Diamagnetism and the Landau bound combined

A particle in the plane has H = Π² + V, where Π = p − A and ħ = 2m = 1. The field curl A is B = 2, and V = r⁶/2. Enclose its lowest energy E₀ over all angular momenta.

Bounds are rounded outwards (lower ones down, upper ones up). Gaps and percentages come from the rounded numbers as printed.

As [Π₁, Π₂] = iB, Π² − B is a square. By the diamagnetic inequality also Π² ≥ div W − W² for any radial field W, with div W = W′ + W/r. Mixing them in shares θ and 1 − θ gives H ≥ U = V + θB + (1 − θ)(div W − W²).

θ = 1 has U = r⁶/2 + 2, and so E₀ ≥ 2.

θ = 0 with W = 3r³/8 + 17r/16 has
  U = r⁶/2 + (−9r⁶/64 − 51r⁴/64 + 95r²/256 + 17/8) = 23r⁶/64 − 51r⁴/64 + 95r²/256 + 17/8
  U − 2 = 23r⁶/64 − 51r⁴/64 + 95r²/256 + 1/8 = (r² − 5/4)²(23r²/64 + 2/25) + 69r⁴/3200 + 49r²/5120 ≥ 0
so E₀ ≥ 2.

θ = 2/3 with W = 2r³/3 + 4r/3 has
  U = r⁶/2 + (2/3)·2 + (1/3)(−4r⁶/9 − 16r⁴/9 + 8r²/9 + 8/3) = 19r⁶/54 − 16r⁴/27 + 8r²/27 + 20/9
  U − 20/9 = 19r⁶/54 − 16r⁴/27 + 8r²/27 = (8/27)r²(r² − 1)² + r⁶/18 ≥ 0
so E₀ ≥ 20/9 > 2.222.

Upper bound. Take A azimuthal, of size r. Radial states see the potential r⁶/2 + r². Take ψ = (1 + r²)φ with φ = e^(−3r²/2), so that ψ′/φ = −3r³ − r. Averaging over the normalized φ², ⟨rⁿ⁺²⟩/⟨rⁿ⟩ = (n + 2)/6, so ⟨r²⟩ = 1/3, ⟨r⁴⟩ = 2/9, ⟨r⁶⟩ = 2/9, ⟨r⁸⟩ = 8/27 and ⟨r¹⁰⟩ = 40/81. Then
  norm = ⟨r⁴ + 2r² + 1⟩ = 2/9 + 2/3 + 1 = 17/9
  kinetic = ⟨9r⁶ + 6r⁴ + r²⟩ = 2 + 4/3 + 1/3 = 11/3
  potential = ⟨r¹⁰/2 + r⁸ + 3r⁶/2 + 2r⁴ + r²⟩ = 20/81 + 8/27 + 1/3 + 4/9 + 1/3 = 134/81
and E₀ ≤ (11/3 + 134/81)/(17/9) = 431/153 < 2.817.

So 2.222 ≤ E₀ ≤ 2.817, a gap of 25% of ⟨Π²⟩ (2.38). Numerically (uncertified) E₀ ≈ 2.7937. On the same scale the lower bounds 2.000, 2.000 and 2.222 miss it by 33%, 33% and 24%, and the upper by 0.98%.